Torsional levels of 1,2-dibromo-1,1,2,2-tetrafluoroethane

Let φ be the Br–C–C–Br dihedral angle of 1,2-dibromo-1,1,2,2-tetrafluoroethane (SMILES FC(F)(Br)C(F)(F)Br). In cm⁻¹, on 2π-periodic functions,

H = −(d/dφ)F(d/dφ) + V, F = 0.162 + 0.012 cos φ + 0.01 cos 2φ,
V = 1469 + 325 cos φ + 126 cos 2φ + 1279 cos 3φ − 4 cos 4φ − 13 cos 5φ.

V was fitted to MP2/def2-TZVP energies along a relaxed scan (rms error 20 cm⁻¹), and F to the inverse reduced moment of inertia; the rounded numbers define H. Let E₀ < E₁ < … be the levels whose states are even in φ. Bound the ground level E₀ and the spacings above it, and find what they prove about the shape of 1,2-dibromo-1,1,2,2-tetrafluoroethane. All claims are about this model, not about experiment.

Bounds, including derived ones, the tabulated min U and any figure marked "at least", are rounded outwards (lower ones down, upper ones up). Percentages come from the printed numbers.

Between 0° and 180°, V peaks at 0° (3182.0) and 119° (2531.5). The well at 63° has V = 271.1876 and V″ = 11738.48, so its harmonic quantum is √(2·0.1616746·11738.48) = 61.6087 and its harmonic ground level 301.9920. The well at 180° has V = 0.0000 and V″ = 11071.00, so its harmonic quantum is √(2·0.1600000·11071.00) = 59.5208 and its harmonic ground level 29.7604.

For any S(φ), Barta's inequality with exp S gives E₀ ≥ min U, where U = V − (FS′)′ − FS′². A cosine series S makes U a polynomial in cos φ, whose minimum is checked by Sturm's theorem.

S = −45 cos φ gives U ≈ 1310.0 + 311.9 cos φ + 279.4 cos 2φ + 1284.4 cos 3φ + 1.1 cos 4φ − 13.0 cos 5φ, with the minima 8.1 at 64° and 7.2 at 180°.

S = −82.69 cos φ + 25.66 cos 2φ gives a U with the minima 29.6610 at 70° and 29.6435 at 177°.

S = −62.839164 cos φ + 40.802834 cos 2φ + 4.516714 cos 3φ gives a U with the minima 212 at 58°, 29.664012 at 175° and 29.664012 at 180°.

cosines in S | best min U found | distance to the upper bound 29.664044, relative to the zero-point energy 29.7 | time
1 | 7.2 | 76% | 80 ms
2 | 29.643 | 0.071% | 100 ms
3 | 29.664011 | 0.00011% | 200 ms

Excited levels need another argument. Keep cos mφ for m ≤ M. Within the omitted waves H ≥ 0.15m², and only the first 5 of them couple back, so a finite matrix bounds every level from below. That floor passes E₃ only from m ≈ √(301.9/0.15) = 44.9. The upper ends are Ritz values, and the results after this table use M = 90. Rows that would repeat the one above are left out.

M | E₀ | E₃ | time
18 | [−290, 43] | [53, 434] | 20 ms
36 | [−139, 30] | [30, 308] | 40 ms
54 | [29.66388, 29.66407] | [181, 302] | 70 ms
72 | [29.664043, 29.664044] | [301.902976, 301.902977] | 100 ms

In this table Barta's bound with 3 cosines is passed at M = 72. The lowest harmonic level, 29.7604, is too high by at least 0.096.

With E₁ in [147.6274, 147.6275], the spacing E₁ − E₀ is 117.96 to 117.97. The same truncation works in the other sector, where the bounds are subtracted before rounding. Among sin mφ, the lowest level is 59.162 to 59.163 above E₀. E₀ is about 2501.8 below the lowest peak, at 119°.

Which levels belong to the well at 63°? A Ritz vector's residual, over the certified distance to the neighbouring levels, bounds the error in any probability (Davis–Kahan), here by 8×10⁻⁶. The weights from 0° to 119°, with its symmetric images, are:

level | energy | weight
E₀ | [29.664043, 29.664044] | ≤ 0.001
E₁ | [147.6274, 147.6275] | ≤ 0.001
E₂ | [264.1330, 264.1331] | ≤ 0.001
E₃ | [301.902976, 301.902977] | ≥ 0.999

So E₃ is the first of these levels to lie mostly in that range, and it is below the well's rim, 2531.5. That conformer of 1,2-dibromo-1,1,2,2-tetrafluoroethane is 272.23 to 272.24 cm⁻¹ above the ground level. Against the well at 180°, the minima alone would say 271.19, and the harmonic levels 272.23.

Gaps and ratios use the printed bounds unless stated. Intermediate decimals and uncertified values are each rounded from full precision, but the harmonic levels and the differences between wells use the printed ones.